He⁺ in a spherical cavity with a screening cloud: local-energy bounds

In atomic units, H = −½∇² − 2/r + 0.1875 − (1/1024)r² acts in the 3D continuum region r < 8, with ψ = 0 at r = 8. The terms after the first two are the potential of a uniform cloud of charge −1 that fills the ball. Bound E, the lowest level with ℓ = 3, from both sides. Levels are counted within that sector.

Bounds, including intermediate ones, are rounded outwards (lower ones down, upper ones up). Gaps and shortfalls come from the printed numbers.

The terms 0.1875 − (1/1024)r² are at least 0.125. Removing the wall at r = 8 lowers every level, to the Coulomb level n = 3 + 1 = 4, so E ≥ −2²/(2·4²) + 0.125 = 0. A share 0.57 of the kinetic energy holds −2/r above its level n = 4, −0.125/0.57. The other 0.43 sees the empty cavity, whose lowest level exceeds 0.3814, so E ≥ 0.43·0.3814 − 0.125/0.57 + 0.125 ≥ 0.06970. The tangent 2/r ≤ (33/8)/r² + 8/33 turns the empty cavity's Bessel order 7/2 into 2. That function's first positive zero exceeds 5.135, so E ≥ 5.135²/128 − 8/33 + 0.125 ≥ 0.08857.

Put r = 8x and write the radial function as r³ f(x). On 0 < x < 1,
  Hf = [−x f″ − 8f′ − (32 − 24x + 8x³)f]/(128x).
The boundary condition is f(1) = 0. If f > 0 inside, E lies between the extremes of the local energy e = Hf/f (Barta). For e to stay finite, f needs f′(0) = −4f(0) (the cusp) and f″(1) = −8f′(1).

For f = a₀ + a₁x + a₂x² + a₃x³ that means 4a₀ + a₁ = 0, a₀ + a₁ + a₂ + a₃ = 0 and 4a₁ + 9a₂ + 15a₃ = 0, so f = 6 − 24x + 29x² − 11x³ = (1 − x)(6 − 18x + 11x²). It has a zero between 0 and 1/2, since f(1/2) = −1/8, and gives no bound.

Degree 6 allows:
  f = (1 − x)(25 − 75x + 109x² − 95x³ + 47x⁴ − 10x⁵) = 25 − 100x + 184x² − 204x³ + 142x⁴ − 57x⁵ + 10x⁶,
  f′ = −100 + 368x − 612x² + 568x³ − 285x⁴ + 60x⁵,
  f″ = 368 − 1224x + 1704x² − 1140x³ + 300x⁴,
  128x·Hf = 488x − 2168x² + 4496x³ − 5220x⁴ + 2980x⁵ − 56x⁶ − 896x⁷ + 456x⁸ − 80x⁹,
  e = (122 − 420x + 704x² − 601x³ + 144x⁴ + 130x⁵ − 94x⁶ + 20x⁷)/(800 − 2400x + 3488x² − 3040x³ + 1504x⁴ − 320x⁵).
Expand both polynomials in x^j(1 − x)^(7 − j):
j | numerator | denominator | ratio
0 | 122 | 800 | 0.1525
1 | 434 | 3200 | 0.1356
2 | 746 | 5888 | 0.1267
3 | 889 | 6400 | 0.1389
4 | 650 | 4224 | 0.1539
5 | 258 | 1632 | 0.1581
6 | 48 | 352 | 0.1364
7 | 5 | 32 | 0.1563
The denominators are positive, so f has no other zero and e is a weighted mean of the ratios. Rows 2 and 5, rounded outwards, prove 0.1266 ≤ E ≤ 0.1581. Subdivision sharpens that to 0.1373 ≤ E ≤ 0.1563, with e least near x = 0.36.

Degree 8 does better:
  f = (1 − x)(208 − 624x + 919x² − 881x³ + 589x⁴ − 269x⁵ + 76x⁶ − 10x⁷) = 208 − 832x + 1543x² − 1800x³ + 1470x⁴ − 858x⁵ + 345x⁶ − 86x⁷ + 10x⁸,
  f′ = −832 + 3086x − 5400x² + 5880x³ − 4290x⁴ + 2070x⁵ − 602x⁶ + 80x⁷,
  f″ = 3086 − 10800x + 17640x² − 17160x³ + 10350x⁴ − 3612x⁵ + 560x⁶,
  128x·Hf = 3842x − 15344x² + 28288x³ − 32104x⁴ + 23482x⁵ − 8804x⁶ − 1928x⁷ + 4480x⁸ − 2520x⁹ + 688x¹⁰ − 80x¹¹,
  e = (1921 − 5751x + 8393x² − 7659x³ + 4082x⁴ − 320x⁵ − 1284x⁶ + 956x⁷ − 304x⁸ + 40x⁹)/(13312 − 39936x + 58816x² − 56384x³ + 37696x⁴ − 17216x⁵ + 4864x⁶ − 640x⁷).
Expand both polynomials in x^j(1 − x)^(9 − j):
j | numerator | denominator | ratio
0 | 1921 | 13312 | 0.144306
1 | 11538 | 79872 | 0.144456
2 | 31541 | 218560 | 0.144313
3 | 51428 | 355328 | 0.144734
4 | 54371 | 375424 | 0.144826
5 | 38436 | 265856 | 0.144575
6 | 18139 | 125632 | 0.144382
7 | 5500 | 38016 | 0.144676
8 | 964 | 6656 | 0.144832
9 | 74 | 512 | 0.144531
Rows 0 and 8, rounded outwards, prove 0.144305 ≤ E ≤ 0.144832. Subdivision sharpens that to 0.144305 ≤ E ≤ 0.144671, with e least at x = 0.

The next level in the sector is Δ ≈ 0.385 higher. Polynomials fitted to flatten e about a numerical solution's energy, checked exactly, give:
degree | lower | upper | gap/Δ | seconds
5 | 0.112 | 0.186 | 0.19 | 0.008
7 | 0.14416 | 0.14502 | 0.0022 | 0.01
9 | 0.144601 | 0.144620 | 4.9e-5 | 0.01
11 | 0.14461030 | 0.14461071 | 1.1e-6 | 0.02
14 | 0.14461050585 | 0.14461050613 | 7.3e-10 | 0.03

At E ≈ 0.1446 the eigenfunction's series begins 1 − 4x + 7.42x² − 8.64x³ + 7.03x⁴ − 4.01x⁵, and f/208 begins 1 − 4x + 7.42x² − 8.65x³ + 7.07x⁴ − 4.13x⁵. The printed f of degree 8 has ⟨r⟩ ≈ 5.076, against 5.076 for the eigenfunction (both uncertified). Its bounds are 9.5e-4 Δ apart, while its mean energy is only 2.5e-9 Δ above E (from unrounded values). The comparison bounds fall short of the best upper bound by 0.38 Δ (free atom), 0.19 Δ (shared kinetic energy) and 0.15 Δ (inverse-square tangent).

The sector's lowest level of H + g/r is concave in g, with slope ⟨1/r⟩. Local-energy bounds put it above 0.16541 at g = 0.1, above 0.12364 at g = −0.1 and below 0.14462 at g = 0. The two chords give 0.2079 ≤ ⟨1/r⟩ ≤ 0.2098.